Quantum bond vibrations in a C₁₈H₁₂ skeleton with two five-membered rings and two six-membered rings

In a Su–Schrieffer–Heeger model without Coulomb terms, 18 π electrons in all, each of spin ½, move on 18 carbon atoms, bonded along 1–2–3–4–5–1, 2–8–7–6–3, 6–12–13–14–15–16–17–18–13, 7–9–10–11–12. The one-electron matrix h has −t on each of the 21 bonds, and each t is the coordinate of its own untruncated oscillator, with the potential (t − 1)²/κ and the quantum ω. In units of an unstrained bond's hopping, κ = 0.5 and ω = 0.1. Enclose the ground energy E, counted from the free oscillators' zero-point energy.

Bounds are rounded outwards (lower ones down, upper ones up), and both terms of a bond's energy are rounded so as to lower it. The tables' gaps come from the printed numbers.

At t = 1, det(x + h) = (x − 1)²(x + 1)(x + 2)(x¹⁴ − x¹³ − 17x¹² + 15x¹¹ + 111x¹⁰ − 85x⁹ − 353x⁸ + 231x⁷ + 569x⁶ − 315x⁵ − 431x⁴ + 201x³ + 115x² − 45x − 2). The occupied Hückel levels are −2.532, −2.150, −1.846, −1.449, −1.228, −1.000, −1.000, −0.728, −0.418, which before rounding give −24.701. A Lewis structure that doubles 1–5, 2–8, 3–4, 6–12, 7–9, 10–11, 13–18, 14–15, 16–17, at t = 1.5, gives E ≤ −9·2.5 = −22.5.

At any geometry the electrons' energy is at least −tr|X|, with X = h − μ, and tr|X| ≤ tr(A + XA⁻¹X)/2 for every matrix A > 0. That is quadratic in the t's, so H lies above a set of softened harmonic oscillators. For μ = 0 and a diagonal A, each atom adds −A/2. A bond gains −ct², with c the mean of 1/A on its two atoms, and its ground energy is −c/(1 − κc) + (ω/2)(√(1 − κc) − 1).
A = 2, as in McClelland's bound, gives E ≥ −18·1 − 21(0.6667 + 0.0067) = −32.1414. Better, take A = 1.9 on the twelve atoms with two bonds and 2.3 on the six atoms with three bonds:
eight bonds of type 2–2: c = 10/19, 1 − κc = 14/19, energy −0.7143 − 0.0071
eight bonds of type 2–3: c = 210/437, 1 − κc = 332/437, energy −0.6326 − 0.0065
five bonds of type 3–3: c = 10/23, 1 − κc = 18/23, energy −0.5556 − 0.0058
So E ≥ −(12·1.9 + 6·2.3)/2 − 8·0.7214 − 8·0.6391 − 5·0.5614 = −31.991.

From above, relaxing the bonds to t = 1 + κp, with p the bond order, moves the levels to −3.22, −2.79, −2.43, −1.86, −1.61, −1.34, −1.30, −0.95, −0.64, at an elastic cost of 3.796. From the unrounded levels, that determinant gives E ≤ −28.457, and mixing in states with one phonon and one electron–hole pair gives E ≤ −28.513 (30 ms). The unrounded levels' HOMO–LUMO gap goes from 0.459 to 0.774. The tables give upper minus lower bound relative to the upper bound's gain over Hückel, here 3.812. The choice A = |X|, with μ at the Fermi level, makes the inequality exact at one geometry. At the relaxed one its diagonal is 1.61, 1.98, 1.91, 1.61, 1.70, 1.93, 2.02, 1.54, 1.69, 1.76, 1.70, 1.99, 2.04, 1.72, 1.78, 1.75, 1.78, 1.72. The first two rows are worked above, and each later bound is a separate certificate with a full matrix A.
A | E ≥ | gap
a number | −32.1414 | 95%
by number of bonds | −31.991 | 91%
|X| with every t ≈ 1.29 | −28.919 | 11%
|X| at the relaxed geometry | −28.710 | 5.2%
optimized (40 ms) | −28.702 | 5.0%

At the relaxed geometry the comparison potential touches the true one and is convex, so for classical nuclei that geometry is the global minimum (to 10⁻⁶ in energy). The optimized A leaves frequencies of 0.56 to 0.88 times ω. Against the determinant it loses 0.245, 2.4% of that in the potential's minimum and 97.6% in zero-point energy, while the phonon admixture gains 0.056. Uncertified:
bonds | Hückel p | relaxed t | mean t in the lower bound
1–2 | 0.46 | 1.20 | 1.21
1–5 | 0.74 | 1.40 | 1.38
2–3 | 0.50 | 1.22 | 1.22
2–8 | 0.63 | 1.36 | 1.34
3–4 | 0.65 | 1.37 | 1.35
3–6 | 0.40 | 1.17 | 1.18
4–5 | 0.56 | 1.24 | 1.25
6–7 | 0.53 | 1.28 | 1.27
6–12, 7–9 | 0.59 | 1.31 | 1.30
7–8 | 0.49 | 1.21 | 1.22
9–10 | 0.66 | 1.32 | 1.32
10–11 | 0.67 | 1.34 | 1.33
11–12 | 0.60 | 1.30 | 1.30
12–13 | 0.38 | 1.17 | 1.18
13–14, 13–18 | 0.61 | 1.31 | 1.31
14–15, 17–18 | 0.68 | 1.34 | 1.34
15–16, 16–17 | 0.66 | 1.33 | 1.33

one change | range of relaxed t | E ≥, relaxed A | E ≥, optimized A | E ≤ | gap
ω = 0.03 | as above | −28.534 | −28.533 | −28.475 | 1.5%
ω = 0.3 | as above | −29.212 | −29.159 | −28.607 | 14%
ω = 0.5 | as above | −29.715 | −29.585 | −28.686 | 23%
ω = 1 | as above | −30.972 | −30.566 | −28.840 | 42%
κ = 0.1 | 1.04 to 1.07 | −25.507 | −25.506 | −25.461 | 5.9%
κ = 0.2 | 1.07 to 1.15 | −26.310 | −26.307 | −26.222 | 5.6%
κ = 0.3 | 1.11 to 1.23 | −27.111 | −27.107 | −26.984 | 5.4%
κ = 1.2 | 1.34 to 2.06 | −34.311 | −34.298 | −33.949 | 3.8%
κ = 1.5 | 1.39 to 2.36 | unstable | −36.715 | −36.317 | 3.4%